Positive operators on three qubits: is AB + BA ≥ 0?

X, Y, Z are Pauli matrices, and a string is a product of them. Show that A and B are nonnegative, and decide whether AB + BA ≥ 0, as it would be for numbers.
  (a) A = 5 − 2Y₁Y₂ − 3Z₂X₃ − 2X₁Z₃; B = 4 − 2X₁Z₃ + 2Z₁Z₃ − Z₂Z₃
  (b) A = 5 + 4Y₁Y₂ + Z₂X₃ − 2X₁Z₃; B = 6 − 3X₁Z₃ + 3Z₁Z₃ − Z₂Z₃
  (c) A = 6 + 4Y₁Y₂ − 4Z₂X₃ + 2X₁Z₃; B = 5 + X₁Z₃ + 2Z₁Z₃ + 2Z₂Z₃
  (d) A = 5 − 4Y₁Y₂ + Z₂X₃ − 2X₁Z₃; B = 4 − 2X₁Z₃ + 2Z₁Z₃ + Z₂Z₃

Bounds are rounded outwards (lower ones down, upper ones up).

(a) A sum Σ aP of mutually anticommuting strings squares to Σ a², so it is at least −√(Σ a²). Splitting the terms into such groups,
  −2Y₁Y₂ − 3Z₂X₃ − 2X₁Z₃ ≥ −√(4 + 9 + 4) = −√17
and A ≥ 5 − √17 ≥ 0.87. Likewise
  −2X₁Z₃ + 2Z₁Z₃ ≥ −√(4 + 4) = −2√2
  −Z₂Z₃ ≥ −1
and B ≥ 3 − 2√2 ≥ 0.17. If A and B commuted, that would settle it. But AB − BA = −8iZ₁Y₂Z₃ − 8iX₁Y₂Z₃ + 4iY₁X₂Z₃ − 12iX₁Z₂Y₃ + 12iZ₁Z₂Y₃ − 6iY₃ + 8iY₁.

Anticommuting pairs drop out of the symmetric product: AB + BA = 48 − 16Y₁Y₂ − 24Z₂X₃ + 4X₁Z₂ − 36X₁Z₃ + 20Z₁Z₃ − 10Z₂Z₃. The question is whether M = AB + BA = 48 + 2H is nonnegative, where H = −8Y₁Y₂ − 12Z₂X₃ + 2X₁Z₂ − 18X₁Z₃ + 10Z₁Z₃ − 5Z₂Z₃.

Take the state (unnormalized, with Z = 1 on ↑):
  2|↑↑↑⟩ + 2|↑↓↑⟩ − 6|↑↓↓⟩ + 4|↓↑↑⟩ + 3|↓↓↓⟩ on sites 1, 2 and 3, with ⟨X₁Z₂⟩ = ⟨X₁Z₃⟩ = 52/69, ⟨Y₁Y₂⟩ = 16/69, ⟨Z₁Z₃⟩ = −35/69, ⟨Z₂X₃⟩ = 8/23, ⟨Z₂Z₃⟩ = 61/69
This gives ⟨H⟩ = −8·(16/69) − 12·(8/23) + 2·(52/69) − 18·(52/69) + 10·(−35/69) − 5·(61/69) = −1903/69 ≤ −27.5797. Then ⟨M⟩ = 48 + 2·(−1903/69) = −494/69 ≤ −7.1594, so the inequality is false. M's least eigenvalue (uncertified) is about −7.419.

(b) Grouping the terms,
  4Y₁Y₂ + Z₂X₃ − 2X₁Z₃ ≥ −√(16 + 1 + 4) = −√21
and A ≥ 5 − √21 ≥ 0.41. Likewise
  −3X₁Z₃ + 3Z₁Z₃ ≥ −√(9 + 9) = −3√2
  −Z₂Z₃ ≥ −1
and B ≥ 5 − 3√2 ≥ 0.75. But AB − BA = 24iZ₁Y₂Z₃ + 24iX₁Y₂Z₃ − 8iY₁X₂Z₃ + 6iX₁Z₂Y₃ − 6iZ₁Z₂Y₃ + 2iY₃ + 12iY₁.

Now AB + BA = 72 + 48Y₁Y₂ + 12Z₂X₃ + 4X₁Z₂ − 54X₁Z₃ + 30Z₁Z₃ − 10Z₂Z₃. The question is whether M = AB + BA = 72 + 2H is nonnegative, where H = 24Y₁Y₂ + 6Z₂X₃ + 2X₁Z₂ − 27X₁Z₃ + 15Z₁Z₃ − 5Z₂Z₃.

Take the state:
  3|↑↑↑⟩ − 2|↑↓↑⟩ + 2|↑↓↓⟩ + 6|↓↑↑⟩ − |↓↑↓⟩ − |↓↓↓⟩ on sites 1, 2 and 3, with ⟨X₁Z₂⟩ = ⟨X₁Z₃⟩ = 8/11, ⟨Y₁Y₂⟩ = −28/55, ⟨Z₁Z₃⟩ = −5/11, ⟨Z₂X₃⟩ = −4/55, ⟨Z₂Z₃⟩ = 9/11
This gives ⟨H⟩ = 24·(−28/55) + 6·(−4/55) + 2·(8/11) − 27·(8/11) + 15·(−5/11) − 5·(9/11) = −2296/55 ≤ −41.7454. Then ⟨M⟩ = 72 + 2·(−2296/55) = −632/55 ≤ −11.4909, so the inequality is false. M's least eigenvalue is about −11.865.

(c) Grouping the terms,
  4Y₁Y₂ − 4Z₂X₃ + 2X₁Z₃ ≥ −√(16 + 16 + 4) = −6
and A ≥ 0. Likewise
  X₁Z₃ + 2Z₁Z₃ ≥ −√(1 + 4) = −√5
  2Z₂Z₃ ≥ −2
and B ≥ 3 − √5 ≥ 0.76. But AB − BA = −8iZ₁Y₂Z₃ + 16iX₁Y₂Z₃ + 16iY₁X₂Z₃ + 8iX₁Z₂Y₃ + 16iZ₁Z₂Y₃ + 16iY₃ − 8iY₁.

Now AB + BA = 64 + 40Y₁Y₂ − 40Z₂X₃ + 8X₁Z₂ + 32X₁Z₃ + 24Z₁Z₃ + 24Z₂Z₃. The question is whether M = AB + BA = 64 + 8H is nonnegative, where H = 5Y₁Y₂ − 5Z₂X₃ + X₁Z₂ + 4X₁Z₃ + 3Z₁Z₃ + 3Z₂Z₃.

Take the state:
  |↑↑↑⟩ − |↑↓↑⟩ + 3|↓↓↑⟩ − |↓↓↓⟩ on sites 1, 2 and 3, with ⟨X₁Z₂⟩ = ⟨Z₂X₃⟩ = 1/2, ⟨X₁Z₃⟩ = ⟨Y₁Y₂⟩ = ⟨Z₁Z₃⟩ = −1/2, ⟨Z₂Z₃⟩ = −2/3
This gives ⟨H⟩ = 5·(−1/2) − 5·(1/2) + 1/2 + 4·(−1/2) + 3·(−1/2) + 3·(−2/3) = −10. Then ⟨M⟩ = 64 + 8·(−10) = −16, so the inequality is false. M's least eigenvalue is about −16.170.

(d) Grouping the terms,
  −4Y₁Y₂ + Z₂X₃ − 2X₁Z₃ ≥ −√(16 + 1 + 4) = −√21
and A ≥ 5 − √21 ≥ 0.41. Likewise
  −2X₁Z₃ + 2Z₁Z₃ ≥ −√(4 + 4) = −2√2
  Z₂Z₃ ≥ −1
and B ≥ 3 − 2√2 ≥ 0.17. But AB − BA = −16iZ₁Y₂Z₃ − 16iX₁Y₂Z₃ − 8iY₁X₂Z₃ + 4iX₁Z₂Y₃ − 4iZ₁Z₂Y₃ − 2iY₃ + 8iY₁.

Now AB + BA = 48 − 32Y₁Y₂ + 8Z₂X₃ − 4X₁Z₂ − 36X₁Z₃ + 20Z₁Z₃ + 10Z₂Z₃. The question is whether M = AB + BA = 48 + 2H is nonnegative, where H = −16Y₁Y₂ + 4Z₂X₃ − 2X₁Z₂ − 18X₁Z₃ + 10Z₁Z₃ + 5Z₂Z₃.

Take the state:
  2|↑↑↑⟩ + 4|↑↑↓⟩ − 3|↑↓↑⟩ − 2|↓↑↓⟩ − 6|↓↓↑⟩ − 2|↓↓↓⟩ on sites 1, 2 and 3, with ⟨X₁Z₂⟩ = −52/73, ⟨X₁Z₃⟩ = 52/73, ⟨Y₁Y₂⟩ = 40/73, ⟨Z₁Z₃⟩ = −31/73, ⟨Z₂X₃⟩ = −8/73, ⟨Z₂Z₃⟩ = −57/73
This gives ⟨H⟩ = −16·(40/73) + 4·(−8/73) − 2·(−52/73) − 18·(52/73) + 10·(−31/73) + 5·(−57/73) = −2099/73 ≤ −28.7534. Then ⟨M⟩ = 48 + 2·(−2099/73) = −694/73 ≤ −9.5068, so the inequality is false. M's least eigenvalue is about −9.594.